Bounds on ground-state correlations in the t–J model on the chain at n = 3/8

Spin-½ electrons move on an infinite one-dimensional lattice, and the operators c are projected so that no site is doubly occupied. The bonds are j–(j+1). Each site has two bonds.

  H = Σ_bonds [−t T_ij + J(S_i·S_j − (1/4) n_i n_j)],

with T_ij = Σ_σ (c†_iσ c_jσ + h.c.), n_i = n_i↑ + n_i↓ and S_i the spin at i. Here t = 1 and J = 0.4. There are n = 3/8 electrons per site, and e is the ground-state energy per site. What can be proved about ⟨S_0·S_1⟩ and ⟨T_01⟩ and about other local means, in any ground state averaged over the translations and point symmetries of H?

Bounds and proved ranges are rounded outwards (lower ends down, upper ends up), and a tiny safety margin can shift even round values. Percentages and ratios come from the printed numbers.

Averaging also over spin rotations changes none of the means bounded here. The state's expectation values (moments) have the given density, and obey four more kinds of constraint. Minimizing and maximizing a mean over all symmetric moments that do so is a semidefinite program, whose dual certifies the range.

Positivity: ⟨O†O⟩ ≥ 0 for every O on one bond, and for all linear combinations of the following. Operators are taken from windows: those of radius 0 to 15, counted in bonds, around the sites 0 1 2 3 4 5 6 7 hold 8, 10, 12, 14, …, 36 and 38 sites. The largest supplies c_i. That of radius 6 supplies S_i; n_i; c†_i c_j; c_i c_j; ñ_i c_j; S_i c_j. Here a pair i, j is a bond; ñ_i = n_i − 2/3. Adjoints and all spin components are included. Positivity is also imposed for all O on the sites 0 1 2 3 4. These involve 764 moments and give e ≥ −0.61130.

Energy: a ground state lies below every trial state. Uncorrelated sites, filled at random, have energy −9/640. A Fermi sea with one fixed spin direction on each site (a net spin of 0.19 per site) gives e ≤ −0.58815. Matrix-product states of bond dimension 16, 40 and 100 give e ≤ −0.60377, −0.60452 and −0.60465. So the moments' energy is held below −0.60465.

Stationarity: ⟨[H, O]⟩ = 0 for every number-conserving O. A search among O of low degree gave four independent equations with no new moments, raising the bound to −0.61117.

Stability: the state is a ground state of H − μN for some chemical potential μ, so ⟨O†[H − μN, O]⟩ ≥ 0. This is imposed for linear combinations of one-site operators from the window of radius 6. Since μ is unknown, they have to conserve N. For Hermitian O it is the sum rule ⟨[O, [H, O]]⟩ ≥ 0:
  O = n_0 gives 2⟨T_01⟩ ≥ 0;
  O = Sᶻ_0 gives 0.5⟨T_01⟩ − (8/15)⟨S_0·S_1⟩ ≥ 0.

The table has the proved ranges as constraints are added, and then as some are weakened again.
constraints | ⟨S_0·S_1⟩ | ⟨T_01⟩ | seconds
single bonds and energy | −0.0682 to 0.0182 | 0.5683 to 0.7501 | <0.1
positivity and energy | −0.0463 to −0.0167 | 0.5789 to 0.5927 | 10
+ stationarity | −0.0408 to −0.0178 | 0.5818 to 0.5919 | 10
+ stability | −0.0408 to −0.0178 | 0.5818 to 0.5919 | 10
all four, with the mean-field ceiling −0.58815 | −0.0486 to 0.0150 | 0.5609 to 0.5926 | 9
no energy ceiling | −0.1752 to 0.0828 | −0.0001 to 0.5926 | 7
no energy ceiling and no stability | −0.1752 to 0.0938 | −0.5926 to 0.5926 | 8
For ⟨S_0·S_1⟩, stationarity narrows the range by 22%. With no ceiling it is 11 times as wide. For ⟨T_01⟩, stationarity narrows the range by 27%. With no ceiling it is 59 times as wide, and there stability cuts 50% of the range.

With all constraints, the proved ranges are these, beside uncertified values.
mean | bonds apart | proved range | best trial state | mean field
⟨T_01⟩ | 1 | 0.5818 to 0.5919 | 0.5865 | 0.5882
⟨T_02⟩ | 2 | 0.330 to 0.416 | 0.372 | 0.225
⟨T_03⟩ | 3 | 0.075 to 0.311 | 0.222 | −0.081
⟨T_04⟩ | 4 | −0.136 to 0.225 | 0.116 | −0.159
⟨S_0·S_1⟩ | 1 | −0.0408 to −0.0178 | −0.0303 | 0.0135
⟨S_0·S_2⟩ | 2 | −0.082 to −0.027 | −0.054 | 0.032
⟨S_0·S_3⟩ | 3 | −0.087 to −0.007 | −0.041 | 0.035
⟨S_0·S_4⟩ | 4 | −0.092 to 0.026 | −0.010 | 0.034
⟨n_0 n_1⟩ | 1 | 0.052 to 0.069 | 0.060 | 0.054
⟨n_0 n_2⟩ | 2 | 0.115 to 0.135 | 0.125 | 0.128
⟨n_0 n_3⟩ | 3 | 0.123 to 0.149 | 0.137 | 0.139
⟨n_0 n_4⟩ | 4 | 0.099 to 0.173 | 0.135 | 0.134

The sign of the spin correlation is antiferromagnetic for ⟨S_0·S_1⟩, ⟨S_0·S_2⟩ and ⟨S_0·S_3⟩, and left open for ⟨S_0·S_4⟩. The ranges exclude the mean-field value of 7 of these means. The energy itself is known to 1.1% of the 0.59059 gained over the uncorrelated sites: −0.61117 ≤ e ≤ −0.60465.